Bounds on the spin states of a tetrahedral d⁴ complex

The cluster has eight orbitals and 10 electrons, with model parameters in eV:
- ion A: orbitals xz, yz, xy, z² and x²−y² at ε = −6.4, with xz, yz and xy raised by 2; U = 5, J = 0.8
- ligand L: orbitals xz, yz and xy at ε = 0; no interaction
Each atom has Σ εᵢnᵢ + U Σ nᵢ↑nᵢ↓, plus Kanamori's (U − 5J/2)nᵢnⱼ − 2J Sᵢ·Sⱼ + J(c†ᵢ↑c†ᵢ↓cⱼ↓cⱼ↑ + h.c.) for each pair of its orbitals. The hopping −t Σσ (c†ᵢσ cⱼσ + h.c.) has t = 1 for A(xz)–L(xz), A(yz)–L(yz) and A(xy)–L(xy). Ligand orbitals are named after the d orbitals whose symmetry they share.

E(S) is this finite model's lowest energy with total spin S, measured from −6 eV, the rounded minimum without hopping. Which spin is lowest, and how much of the Hilbert space does a proof need?

Bounds are rounded outwards (lower ones down, upper ones up, after a tiny safety margin that can shift even round values). Differences and percentages come from the printed numbers, and those marked ≤ are rounded up.

Write n(s) for an atom with n electrons and spin s. The atomic multiplets used below are
- A: 4(2) at −6; 4(1) at −4.253 and −0.8; 4(0) at −4.192; 5(5/2) at 0; 5(3/2) at 2.646, 4 and 5.6; 5(1/2) at 3.554, 5.046 and 7.039; 6(1) at 13.947; 6(2) at 14.2; 6(0) at 15.547
- L: 0 for any filling

Sort the states of spin S into classes by the multiplet on each atom. If a state's parts have lengths xₖ, then ⟨H⟩ ≥ Σ fₖxₖ² − 2Σ τₖₗxₖxₗ, where fₖ is class k's atomic energy and τₖₗ, for l < k, is the norm of the hopping between two classes. So this comparison matrix's lowest eigenvalue bounds E(S) from below. H also conserves the parity of the electron count in each of {A(xz), L(xz)}, {A(yz), L(yz)}, {A(xy), L(xy)}, A(z²) and A(x²−y²), so each parity sector can have its own matrix, and E(S) is at least the least of their bounds. Numerically a lowest state lies in (even, even, even, even, even) for S = 0, (odd, even, even, odd, even) for S = 1 and (even, odd, odd, odd, odd) for S = 2. There the matrix has 34 classes for S = 0, 29 classes for S = 1 and 12 classes for S = 2, of which the table lists the main ones.

class | A L | f | τ to earlier rows, S = 0 | τ to earlier rows, S = 1 | τ to earlier rows, S = 2 | x² at the bound, S = 2 | true weight
1 | 4(2) 6(0) | 0 | no such state | no such state | – | 0.945 | 0.946
2 | 4(1) 6(0) | 1.747 | no such state | – | no such state | – | –
3 | 4(0) 6(0) | 1.808 | – | no such state | no such state | – | –
4 | 4(1) 6(0) | 5.2 | no such state | – | no such state | – | –
5 | 5(5/2) 5(1/2) | 6 | no such state | no such state | 1.10 to 1 | 0.030 | 0.029
6 | 5(3/2) 5(1/2) | 8.646 | no such state | 1.61 to 2, 0.218 to 4 | no such state | – | –
7 | 5(1/2) 5(1/2) | 9.554 | 2.41 to 3 | no such state | no such state | – | –
8 | 5(3/2) 5(1/2) | 10 | no such state | no such state | 1.34 to 1 | 0.017 | 0.017
9 | 5(1/2) 5(1/2) | 11.046 | no such state | 1.40 to 2, 0.244 to 4 | no such state | – | –
10 | 5(3/2) 5(1/2) | 11.6 | no such state | no such state | 1.00 to 1 | 0.007 | 0.007
11 | 5(1/2) 5(1/2) | 13.039 | no such state | 0.591 to 2 | no such state | – | –
12 | 6(1) 4(1) | 19.947 | 2.40 to 7 | no such state | no such state | – | –
13 | 6(2) 4(0) | 20.2 | no such state | no such state | 1.55 to 5, 1.00 to 8, 0.866 to 10 | 0.0005 | 0.0003
14 | 6(0) 4(0) | 21.547 | 1.79 to 7 | no such state | no such state | – | –
the rest | … | … | … | … | … | 0.0005 | 0.0003

With their entries unrounded, the whole matrices' lowest eigenvalues are at least 1.0759, 1.1312 and −0.4617. Next, keep all states below a cut in f. Alone they give an upper bound. Keeping their coupling to the rest, whose own block is replaced by floors from its comparison matrix, gives a lower bound. For S = 2 the cuts keep 3, 5, 5, 26 and 80 of 420 states. The last row is a verified diagonalization, and the others took 22 s in all.

method | E(0) | E(1) | E(2)
classes by charge alone | ≥ 1.054 | ≥ 1.045 | ≥ −0.634
classes by multiplet | ≥ 1.075 | ≥ 1.123 | ≥ −0.465
classes by multiplet and parity | ≥ 1.075 | ≥ 1.131 | ≥ −0.462
cut at 1 eV | ≥ 1.075 | ≥ 1.131 | [−0.462, 0.001]
cut at 3 eV | [1.075, 1.809] | [1.131, 1.747] | [−0.462, 0.001]
cut at 6 eV | [1.075, 1.809] | [1.131, 1.747] | [−0.462, 0.001]
cut at 10 eV | [1.076, 1.119] | [1.131, 1.389] | [−0.462, −0.193]
cut at 16 eV | [1.076, 1.119] | [1.139, 1.172] | [−0.458, −0.441]
all states | [1.0780, 1.0781] | [1.1444, 1.1445] | [−0.4555, −0.4554]

For S = 2 the multiplet bound in the sector shown misses the last row's upper end by 0.0063 eV, or 1.4% of |E(2)|, which measures the gain from hopping. Making the true state's couplings between classes all negative changes nothing, so the slack comes from its parts not attaining the norms and floors. The ground state is a quintet, as the same diagonalization puts the spins not shown at or above 5.85 eV, and the singlet is 1533.4 to 1533.6 meV higher. Given its upper bound, the rows down to classes by charge alone already exclude the other spins shown.

With every hopping scaled, the bound by multiplet and parity and a Lanczos vector give these brackets.

factor | E(0) | E(1) | E(2) | width/|E(2)|
0.25 | [1.76142, 1.76144] | [1.70809, 1.70815] | [−0.02912, −0.02909] | ≤0.11%
0.5 | [1.62181, 1.62195] | [1.59238, 1.59326] | [−0.11626, −0.11584] | 0.36%
1.5 | [0.204, 0.215] | [0.367, 0.430] | [−1.027, −0.998] | 2.9%
2 | [−0.957, −0.921] | [−0.691, −0.512] | [−1.798, −1.718] | 4.7%